A sum of squares for six Majorana fermions with seven couplings

The γᵢ are Hermitian, with γᵢγⱼ + γⱼγᵢ = 2δᵢⱼ, and act on 8 states, of both fermion parities. A string is a Hermitian product such as iγ₁γ₂, and squares to 1. Enclose the lowest eigenvalue E₀ of
  (a) H = 2iγ₂γ₅ − 2iγ₅γ₆ − 2γ₁γ₂γ₃γ₄ + 3γ₁γ₂γ₄γ₅ − 2γ₁γ₃γ₅γ₆ + γ₂γ₃γ₄γ₅ − γ₃γ₄γ₅γ₆
  (b) H = −3iγ₂γ₅ + iγ₅γ₆ + 3γ₁γ₂γ₃γ₄ + γ₁γ₂γ₄γ₅ − 3γ₁γ₃γ₅γ₆ − 2γ₂γ₃γ₄γ₅ − 3γ₃γ₄γ₅γ₆
  (c) H = −iγ₂γ₅ + iγ₅γ₆ + γ₁γ₂γ₃γ₄ + γ₁γ₂γ₄γ₅ − γ₁γ₃γ₅γ₆ + γ₂γ₃γ₄γ₅ − 2γ₃γ₄γ₅γ₆

Bounds are rounded outwards (lower ones down, upper ones up). Unless stated otherwise, percentages come from the rounded numbers as printed.

(a) Giving each term its own lowest eigenvalue, E₀ ≥ −13. The aim is to write the energy as a constant plus squares A†A, whose means cannot be negative. Take
  A₁ = 3 + 9γ₂γ₃γ₄γ₅ + 6γ₁γ₃ + 2γ₁γ₄ − 4γ₁γ₅ − 2iγ₂γ₃γ₄γ₆
    A₁†A₁ = 150 + 54γ₂γ₃γ₄γ₅ + 108γ₁γ₂γ₄γ₅ − 36γ₁γ₂γ₃γ₅ − 72γ₁γ₂γ₃γ₄ − 36iγ₅γ₆ + 16iγ₁γ₂γ₃γ₄γ₅γ₆
  A₂ = 6 + 4iγ₂γ₅ − 4γ₁γ₃γ₅γ₆ − 2γ₃γ₄γ₅γ₆ + 3γ₂γ₆
    A₂†A₂ = 81 + 48iγ₂γ₅ − 48γ₁γ₃γ₅γ₆ − 24γ₃γ₄γ₅γ₆ − 24iγ₅γ₆ + 24γ₁γ₂γ₃γ₅ − 12γ₂γ₃γ₄γ₅
Let W = 2A₁†A₁ + 3A₂†A₂, and compare it with the energy term by term:
operator | coefficient in W | in 72H
iγ₂γ₅ | 3·48 = 144 | 144
iγ₅γ₆ | 2·(−36) + 3·(−24) = −144 | −144
γ₁γ₂γ₃γ₄ | 2·(−72) = −144 | −144
γ₁γ₂γ₄γ₅ | 2·108 = 216 | 216
γ₁γ₃γ₅γ₆ | 3·(−48) = −144 | −144
γ₂γ₃γ₄γ₅ | 2·54 + 3·(−12) = 72 | 72
γ₃γ₄γ₅γ₆ | 3·(−24) = −72 | −72
γ₁γ₂γ₃γ₅ | 2·(−36) + 3·24 = 0 | 0
iγ₁γ₂γ₃γ₄γ₅γ₆ | 2·16 = 32 | 0
1 | 2·150 + 3·81 = 543 | 0
So 72H = W − 543 − 32iγ₁γ₂γ₃γ₄γ₅γ₆. As ⟨W⟩ ≥ 0 and no string's mean exceeds 1 in size, E₀ ≥ (−543 − 32)/72 = −575/72 ≥ −7.9862.

For an upper bound, start from the uniform mixture with γ₁γ₂γ₄γ₅ = −1, γ₁γ₃γ₅γ₆ = 1. With c = cos θ and s = sin θ, U = exp(iθG/2) has U†PU = cP + i·sPG if P anticommutes with G. Apply U in turn for
  G = γ₁γ₂γ₃γ₆, c₁ = 21/29, s₁ = 20/29
  G = iγ₃γ₅, c₂ = 12/13, s₂ = −5/13
  G = γ₁γ₂γ₄γ₆, c₃ = 12/13, s₃ = 5/13
  G = iγ₁γ₃, c₄ = 12/13, s₄ = −5/13
Only products of the fixed strings have nonzero means in the starting state, so ⟨iγ₂γ₅⟩ = −s₁c₂c₃ = −2880/4901, ⟨iγ₅γ₆⟩ = c₂s₃ = 60/169, ⟨γ₁γ₂γ₃γ₄⟩ = −s₂c₃ = 60/169, ⟨γ₁γ₂γ₄γ₅⟩ = −c₂c₃c₄ = −1728/2197, ⟨γ₁γ₃γ₅γ₆⟩ = c₁ = 21/29, ⟨γ₂γ₃γ₄γ₅⟩ = c₂c₃s₄ = −720/2197, ⟨γ₃γ₄γ₅γ₆⟩ = −s₁c₂s₃s₄ = 6000/63713. This gives ⟨H⟩ = 2·(−2880/4901) − 2·(60/169) − 2·(60/169) + 3·(−1728/2197) − 2·(21/29) − 720/2197 − 6000/63713 ≤ −6.8251.

Hence −7.9862 ≤ E₀ ≤ −6.8251, a gap of 17% of the trial energy's depth below the spectrum's mean (at 0). Numerically (uncertified) E₀ ≈ −7.8869, so the upper bound has 91% of the slack. Of the unrounded lower bound's slack in the ground state, in shares rounded to add up, the squares in turn hold 34%, 66%, and the leftover terms 0%.

(b) Term by term, E₀ ≥ −16. Take
  A₁ = 5γ₅ + 3iγ₂ + iγ₆ − γ₁γ₂γ₃ + γ₂γ₃γ₄ − 3γ₁γ₃γ₆ − 3γ₃γ₄γ₆
    A₁†A₁ = 55 − 30iγ₂γ₅ + 10iγ₅γ₆ + 10γ₁γ₂γ₃γ₅ − 10γ₂γ₃γ₄γ₅ − 30γ₁γ₃γ₅γ₆ − 30γ₃γ₄γ₅γ₆
  A₂ = 9γ₂ − 10γ₁γ₃γ₄ − 3γ₁γ₂γ₅ − 3γ₂γ₃γ₅ − 3γ₂γ₄γ₅
    A₂†A₂ = 208 + 180γ₁γ₂γ₃γ₄ − 60γ₂γ₃γ₄γ₅ + 60γ₁γ₂γ₄γ₅ − 60γ₁γ₂γ₃γ₅
Let W = 6A₁†A₁ + A₂†A₂:
operator | in W | in 60H
iγ₂γ₅ | 6·(−30) = −180 | −180
iγ₅γ₆ | 6·10 = 60 | 60
γ₁γ₂γ₃γ₄ | 180 | 180
γ₁γ₂γ₄γ₅ | 60 | 60
γ₁γ₃γ₅γ₆ | 6·(−30) = −180 | −180
γ₂γ₃γ₄γ₅ | 6·(−10) − 60 = −120 | −120
γ₃γ₄γ₅γ₆ | 6·(−30) = −180 | −180
γ₁γ₂γ₃γ₅ | 6·10 − 60 = 0 | 0
1 | 6·55 + 208 = 538 | 0
So 60H = W − 538. As ⟨W⟩ ≥ 0, E₀ ≥ −269/30 ≥ −8.9667.

For an upper bound, start from the state with iγ₁γ₃ = 1, iγ₂γ₄ = iγ₅γ₆ = −1. Apply U in turn for
  G = iγ₁γ₄, c₁ = 21/29, s₁ = −20/29
  G = γ₁γ₂γ₃γ₆, c₂ = 12/13, s₂ = −5/13
Then ⟨iγ₂γ₅⟩ = −c₁s₂ = 105/377, ⟨iγ₅γ₆⟩ = ⟨γ₁γ₂γ₃γ₄⟩ = −c₂ = −12/13, ⟨γ₁γ₂γ₄γ₅⟩ = ⟨γ₂γ₃γ₄γ₅⟩ = 0, ⟨γ₁γ₃γ₅γ₆⟩ = c₁c₂ = 252/377, ⟨γ₃γ₄γ₅γ₆⟩ = −s₁ = 20/29. This gives ⟨H⟩ = −3·(105/377) − 12/13 + 3·(−12/13) − 3·(252/377) − 3·(20/29) = −3243/377 ≤ −8.6021.

Hence −8.9667 ≤ E₀ ≤ −8.6021, a gap of 4.2% of the trial energy's depth below the spectrum's mean (at 0). Numerically E₀ ≈ −8.8981, so the upper bound has 81% of the slack. The squares hold 58%, 42%.

(c) Term by term, E₀ ≥ −8. Take
  A₁ = 5γ₁γ₃γ₅γ₆ − 2iγ₁γ₃ + 2γ₁γ₂γ₄γ₆ − 2γ₂γ₃γ₄γ₆ + 2γ₂γ₄γ₅γ₆
    A₁² = 41 + 20iγ₅γ₆ + 20γ₂γ₃γ₄γ₅ + 20γ₁γ₂γ₄γ₅ + 20γ₁γ₂γ₃γ₄ + 8iγ₁γ₂γ₃γ₄γ₅γ₆
  A₂ = 5γ₅ + 2iγ₂ − 2γ₁γ₃γ₆ − 4γ₃γ₄γ₆
    A₂†A₂ = 49 − 20iγ₂γ₅ − 20γ₁γ₃γ₅γ₆ − 40γ₃γ₄γ₅γ₆
Let W = A₁² + A₂†A₂:
operator | in W | in 20H
iγ₂γ₅ | −20 | −20
iγ₅γ₆ | 20 | 20
γ₁γ₂γ₃γ₄ | 20 | 20
γ₁γ₂γ₄γ₅ | 20 | 20
γ₁γ₃γ₅γ₆ | −20 | −20
γ₂γ₃γ₄γ₅ | 20 | 20
γ₃γ₄γ₅γ₆ | −40 | −40
iγ₁γ₂γ₃γ₄γ₅γ₆ | 8 | 0
1 | 41 + 49 = 90 | 0
So 20H = W − 90 − 8iγ₁γ₂γ₃γ₄γ₅γ₆. Thus E₀ ≥ (−90 − 8)/20 = −49/10 = −4.9.

For an upper bound, start from the state with iγ₁γ₂ = iγ₃γ₄ = 1, iγ₅γ₆ = −1. Apply U in turn for
  G = iγ₂γ₆, c₁ = 15/17, s₁ = −8/17
  G = iγ₃γ₅, c₂ = 12/13, s₂ = −5/13
  G = iγ₁γ₄, c₃ = 12/13, s₃ = 5/13
Then ⟨iγ₂γ₅⟩ = −s₁c₂ = 96/221, ⟨iγ₅γ₆⟩ = ⟨γ₁γ₂γ₃γ₄⟩ = −c₁c₂ = −180/221, ⟨γ₁γ₂γ₄γ₅⟩ = c₁s₂ = −75/221, ⟨γ₁γ₃γ₅γ₆⟩ = c₁s₃ = 75/221, ⟨γ₂γ₃γ₄γ₅⟩ = s₁c₃ = −96/221, ⟨γ₃γ₄γ₅γ₆⟩ = c₁c₃ = 180/221. This gives ⟨H⟩ = −96/221 − 180/221 − 180/221 − 75/221 − 75/221 − 96/221 − 2·(180/221) = −1062/221 ≤ −4.8054.

Hence −4.9 ≤ E₀ ≤ −4.8054, a gap of 2.0% of the trial energy's depth below the spectrum's mean (at 0). Numerically E₀ ≈ −4.8990, so the upper bound has 99% of the slack. The squares hold 50%, 50%, and the leftover terms 0%.